Frustrating spins 1/2 on a 13-site fragment of the kagome lattice

All 13 sites have spin s = 1/2. H = Σ J Sᵢ·Sⱼ over 16 bonds:
J = 1 on 1–2, 2–3, 2–4, 4–7, 4–8, 5–6, 6–10, 7–10, 8–9, 10–12, 11–12, 12–13
J = x on 1–3, 6–7, 7–8, 11–13
As x rises from 0, bound the first point x* at which the ground state's total spin changes.

Bounds are rounded outwards (lower ones down, upper ones up), and the intercepts and slopes of the states' lines are rounded up. Percentages come from the printed bounds.

Write H = A + xB. For x ≤ 0, Lieb–Mattis applies to the sublattices {1,3,4,5,9,10,11,13} and {2,6,7,8,12}, of spins 8×1/2 = 4 and 5×1/2 = 5/2, so S = 3/2. Let E be the lowest energy with S = 3/2, and F that of the other 6 sectors. Certified diagonalization (0.2 s) gives, at x = 0:
S | multiplets | energy ≥ | slope ⟨B⟩ ≤
1/2 | 429 | −5.047 | 0.778
3/2 | 572 | −5.135 | 0.779
5/2 | 429 | −4.266 | 0.831
7/2 | 208 | −2.999 | 0.958
9/2 | 65 | −1.643 | 0.964
The 2 sectors left out have energy ≥ 0.577.

Split B into solvable pieces, with S(…) summing spins:
  S₇·S(6,8) ≥ −(1/2)×(1 + 1) = −1
  S₁·S₃ ≥ −(1/2)×(1/2 + 1) = −0.75; likewise S₁₁·S₁₃
So B ≥ −1 − 2×0.75 = −2.5. By Weyl, F ≥ −5.047 − 2.5x while E's state at x = 0 gives E ≤ −5.134 + 0.779x, so x* ≥ 0.087/3.279 ≥ 0.0265.

E and F are concave, so they lie above their chords and below their states' lines ⟨A⟩ + x⟨B⟩. The spin holds while one of E's lines is under F's chords, and has changed once one of F's lines is under E's chords. A coarse scan first finds the spin changed at x = 1, so start there.
x = 1: E ≥ −4.599 with line −3.524 − 1.073x, and F ≥ −5.175 (S = 1/2) with line −3.241 − 1.933x.
  −5.134 + 0.779x minus F's chord is −0.087 at 0 and 0.82 at 1, so x* ≥ 1×0.087/0.907 ≥ 0.095.
  −3.241 − 1.933x minus E's chord is 1.894 at 0 and −0.575 at 1, so x* ≤ 1×1.894/2.469 ≤ 0.77.
x = 0.5: E ≥ −4.777 with line −5.096 + 0.641x, and F ≥ −4.691 (S = 1/2) with line −5.005 + 0.631x.
  [0, 0.5] is safe: at worst, where two of E's lines meet at 0.038/0.138, −4.919 < −4.851.
  −5.096 + 0.641x minus F's chord is −0.0845 at 0.5 and 0.72 at 1, so x* ≥ 0.5 + 0.5×0.0845/0.8045 ≥ 0.55.
  −3.241 − 1.933x minus E's chord is 0.5695 at 0.5 and −0.575 at 1, so x* ≤ 0.5 + 0.5×0.5695/1.1445 ≤ 0.75.
x = 0.7: E ≥ −4.657 with line −5.043 + 0.553x, and F ≥ −4.714 (S = 1/2) with line −4.353 − 0.514x.
  −5.043 + 0.553x minus F's chord is −0.0755 at 0.5 and 0.0581 at 0.7, so x* ≥ 0.5 + 0.2×0.0755/0.1336 ≥ 0.613.
  −4.353 − 0.514x minus E's chord is 0.167 at 0.5 and −0.0558 at 0.7, so x* ≤ 0.5 + 0.2×0.167/0.2228 ≤ 0.650.
x = 0.63: E ≥ −4.697 with line −5.065 + 0.587x, and F ≥ −4.679 (S = 1/2) with line −4.379 − 0.475x.
  [0.5, 0.63] is safe: at worst, at 0.63, −4.695 < −4.679.
  −5.065 + 0.587x minus F's chord is −0.01619 at 0.63 and 0.0599 at 0.7, so x* ≥ 0.63 + 0.07×0.01619/0.07609 ≥ 0.6448.
  −4.379 − 0.475x minus E's chord is 0.01875 at 0.63 and −0.0545 at 0.7, so x* ≤ 0.63 + 0.07×0.01875/0.07325 ≤ 0.6480.
x = 0.65: E ≥ −4.6849 with line −5.0599 + 0.5771x, and F ≥ −4.6883 (S = 1/2) with line −4.3721 − 0.4863x.
  −5.0599 + 0.5771x minus F's chord is −0.017327 at 0.63 and 0.003515 at 0.65, so x* ≥ 0.63 + 0.02×0.017327/0.020842 ≥ 0.6466.
  −4.3721 − 0.4863x minus E's chord is 0.018531 at 0.63 and −0.003295 at 0.65, so x* ≤ 0.63 + 0.02×0.018531/0.021826 ≤ 0.6470.

So 0.6466 ≤ x* ≤ 0.6470. The width is 0.062% of the lower end, and Weyl's bound reached 4.1% of that end. Classical spins start to cant near 0.500. Further diagonalization finds a ground state with S = 1/2 at x = 0.649, 1, 1.5, 2, 3, 5 and 10.